Bounds from closed walks for the mass-imbalanced Hubbard model on a chain with hexagons and five sites per cell at n = 1

Spin-½ electrons move on an infinite one-dimensional lattice with sites A, B, C, D and E in each cell. Each cell's bonds, with the far end's cell offset in brackets, are of three types:
  α: A–C, B–D
  β: A–E, B–E
  γ: A–A(1), B–B(1)
Coordination numbers are 4 for A and B, 1 for C and D, and 2 for E.

  H = Σ_bonds [−t↑ T↑_ij − t↓ T↓_ij] + Σ_sites U d_i,

with T↑_ij = c†_i↑ c_j↑ + h.c., T↓_ij = c†_i↓ c_j↓ + h.c., n_i = n_i↑ + n_i↓ and d_i = n_i↑ n_i↓. Here t↑ = 1, t↓ = 0.8 and U = 2. There is n = 1 electron per site, with any magnetization, and e is the ground-state energy per site. What do closed walks prove about e and ⟨d⟩?

Bounds are rounded outwards (lower ones down, upper ones up). Gaps come from the printed bounds, as does the percentage after “at least”, which is rounded down.

The Langer–Mattis bound. The lattice is bipartite, so averaging over particle–hole conjugation makes every ⟨n_iσ⟩ = ½. Then b_iσ = (2n_i,−σ − 1)c_iσ has {b, b†} = 1 and ⟨{c, b†}⟩ = 0, so c and b obey Pauli's principle as two orbitals would. Since d = (c†b + b†c)/4 + n_σ/2, H is quadratic in them apart from U/4 per site, and a level ε of the spin-up hopping matrix gives the block [[ε, 5/18], [5/18, 0]] for spin up and 0.8 times that for spin down, with U shared in the ratio of the hoppings. Filling the negative levels gives
  e ≥ 0.5 − avg √(0.81ε² + 0.25),
where avg is the mean over that matrix's spectrum. The Fermi sea of the mean hopping in a staggered magnetic field ±Δ has ⟨d_i⟩ = ¼ − m_i², m_i being its staggered shift of ⟨n_i↑⟩. With |U|m² ≥ 2Δm − Δ²/|U|,
  e ≤ 0.5 + Δ²/2 − avg √(0.81ε² + Δ²).

At wave number k the levels solve ε⁵ + (4 cos k)ε⁴ − (2 − 2 cos 2k)ε³ − (8 cos k)ε² + 3ε = 0. Let w count the walks of j steps to each site. Then Σw², averaged over the start, is M_2j = avg ε^2j.
  From A (and likewise B), by j:
    1: 1 on A(−1), C, E, A(1). Σw² = 4.
    2: 4 on A; 1 on A(−2), C(−1), E(−1), B, C(1), E(1), A(2). Σw² = 23.
    3: 7 on A(−1), A(1); 5 on E; 4 on C; 2 on B(−1), B(1); 1 on A(−3), C(−2), E(−2), D, C(2), E(2), A(3). Σw² = 154.
    4: 23 on A; 10 on A(−2), B, A(2); 9 on E(−1), E(1); 7 on C(−1), C(1); 3 on B(−2), B(2); 2 on D(−1), D(1); 1 on A(−4), C(−3), E(−3), C(3), E(3), A(4). Σw² = 1121.
    5: 49 on A(−1), A(1); 33 on E; 24 on B(−1), B(1); 23 on C; 13 on 4 sites; 10 on 3 sites; 4 on B(−3), B(3); 3 on D(−2), D(2); 1 on 6 sites. Σw² = 8604.
  From C (and likewise D), by j:
    1: 1 on A. Σw² = 1.
    2: 1 on A(−1), C, E, A(1). Σw² = 4.
    3: 4 on A; 1 on A(−2), C(−1), E(−1), B, C(1), E(1), A(2). Σw² = 23.
    4: 7 on A(−1), A(1); 5 on E; 4 on C; 2 on B(−1), B(1); 1 on A(−3), C(−2), E(−2), D, C(2), E(2), A(3). Σw² = 154.
    5: 23 on A; 10 on A(−2), B, A(2); 9 on E(−1), E(1); 7 on C(−1), C(1); 3 on B(−2), B(2); 2 on D(−1), D(1); 1 on A(−4), C(−3), E(−3), C(3), E(3), A(4). Σw² = 1121.
    6: 49 on A(−1), A(1); 33 on E; 24 on B(−1), B(1); 23 on C; 13 on 4 sites; 10 on 3 sites; 4 on B(−3), B(3); 3 on D(−2), D(2); 1 on 6 sites. Σw² = 8604.
  From E, by j:
    1: 1 on A, B. Σw² = 2.
    2: 2 on E; 1 on A(−1), B(−1), C, D, A(1), B(1). Σw² = 10.
    3: 5 on A, B; 2 on E(−1), E(1); 1 on A(−2), B(−2), C(−1), D(−1), C(1), D(1), A(2), B(2). Σw² = 66.
    4: 10 on E; 9 on A(−1), B(−1), A(1), B(1); 5 on C, D; 2 on E(−2), E(2); 1 on A(−3), B(−3), C(−2), D(−2), C(2), D(2), A(3), B(3). Σw² = 490.
    5: 33 on A, B; 18 on E(−1), E(1); 13 on A(−2), B(−2), A(2), B(2); 9 on C(−1), D(−1), C(1), D(1); 2 on E(−3), E(3); 1 on A(−4), B(−4), C(−3), D(−3), C(3), D(3), A(4), B(4). Σw² = 3842.
Carried on to j = 6, this gives M_2 = (2 × 4 + 2 × 1 + 2)/5 = 2.4, M_4 = (2 × 23 + 2 × 4 + 10)/5 = 12.8, M_6 = (2 × 154 + 2 × 23 + 66)/5 = 84, M_8 = (2 × 1121 + 2 × 154 + 490)/5 = 608, M_10 = 4658.4 and M_12 = 37030.4.

In x = ε², the square root has negative even derivatives and positive odd ones. So Gauss's quadrature overestimates its mean, and Radau's, with an extra node at x = 0, underestimates it.
  One Gauss node, at M_2: e ≥ 0.5 − √(0.81 × 2.4 + 0.25) ≥ −0.9813.
  One Radau node, at M_4/M_2 = 16/3 with weight M_2²/M_4 = 0.45, and Δ = 0.7: 0.5 + 0.245 − (0.55) × 0.7 − (0.45)√(0.81 × 16/3 + 0.49) gives e ≤ −0.6269.
More nodes are zeros of the orthogonal polynomials P_(j+1) = εP_j − a_j P_(j−1), with a_j = 2.4, 44/15, 295/132, 6753/2596, 296208/132809, 92748/38267. Each sum is of weight × square root, and its bound is certified from unrounded values.
  Gauss, to M_6: 44x² − 333x + 236 = 0 at 0.79148 and 6.77670; 0.73125 × 0.94398 + 0.26875 × 2.39565 ≈ 1.33412, so e ≥ −0.8342.
  Radau, to M_8, Δ = 0.61: 59x² − 600x + 1135 = 0 at 2.51232 and 7.65717; 0.39665 × 0.61000 + 0.43149 × 1.55148 + 0.17186 × 2.56406 ≈ 1.35206, so e ≤ −0.6660.
  Gauss, to M_10: 2251x³ − 27912x² + 81299x − 26928 = 0 at 0.37904, 3.87396 and 8.14682; 0.57134 × 0.74634 + 0.30630 × 1.84063 + 0.12236 × 2.61704 ≈ 1.31042, so e ≥ −0.8105.
  Radau, to M_12, Δ = 0.57: 17x³ − 252x² + 1033x − 996 = 0 at 1.39317, 4.97171 and 8.45865; 0.31566 × 0.57000 + 0.36965 × 1.20556 + 0.22278 × 2.08614 + 0.09191 × 2.67888 ≈ 1.33653, so e ≤ −0.6740.
Walks of 16 steps give −0.8037 ≤ e ≤ −0.6757, and of 24 steps give −0.8012 ≤ e ≤ −0.6764, and of 32 steps give −0.8009 ≤ e ≤ −0.6765, in <0.1 s. By Radau's rule the lower formula is at most −0.8007.

Anderson's bound instead spreads one cell of H − μN over equivalent terms of an operator h on the sites A0 A1 B1 C1 E1 A2, numbered from 1, and takes its lowest level over all particle numbers. Sites are named by position, so B1 is site B of cell 1. The best weights, at μ = 1, round to
  h = −1.6 T↓_24 − 1.44 T↓_25 − 0.16 T↓_35 − 1.6(T↓_12 + T↓_26)/2 − 2 T↑_24 − 1.81 T↑_25 − 0.19 T↑_35 − 2(T↑_12 + T↑_26)/2 + 4.18 d_2 − 0.18 d_3 + 4 d_4 + 2 d_5 − 2.09 n_2 + 0.09 n_3 − 2 n_4 − n_5.
With 0, 1, 2, … electrons the lowest levels are about 0.00, −4.80, −7.85, −8.77, −8.935, −8.949, −8.949, −8.949, −8.935, −8.77, −7.85, −4.80, 0.00. The proved minimum gives e ≥ [−8.9494 + 1 × 5]/5 ≥ −0.7899.
Below, U varies, and the best bounds' gap is relative to |upper bound|.
U | Langer–Mattis | cluster | upper bound | gap
0.5 | −1.0219 | −1.0382 | −0.9907 | 3.1%
1 | −0.9362 | −0.9471 | −0.8767 | 6.8%
2 | −0.8009 | −0.7899 | −0.6765 | 17%
4 | −0.6124 | −0.5604 | −0.4287 | 31%
8 | −0.4024 | −0.3215 | −0.2344 | 37%
The cluster is better at U = 2, 4 and 8. At large U the two formulas tend to −3.888/|U| and −1.944/|U|.

At U = 2, a matrix-product state of bond dimension 100 improves the upper bound to −0.7335, so at least 45% of the gap between the two 32-step bounds lies on the upper side. Thus −0.7899 ≤ e ≤ −0.7335. The lower bound comes from the cluster, as worked above. Since e is concave in U with slope ⟨d⟩, the chord to U = 4 gives ⟨d⟩ ≥ (−0.5604 + 0.7335)/2 ≥ 0.086, and that to U = 0.5 gives ⟨d⟩ ≤ (−0.7335 + 1.0219)/1.5 ≤ 0.193. Uncertified, the lower formula's slope is 0.118, and the best trial state has 0.147.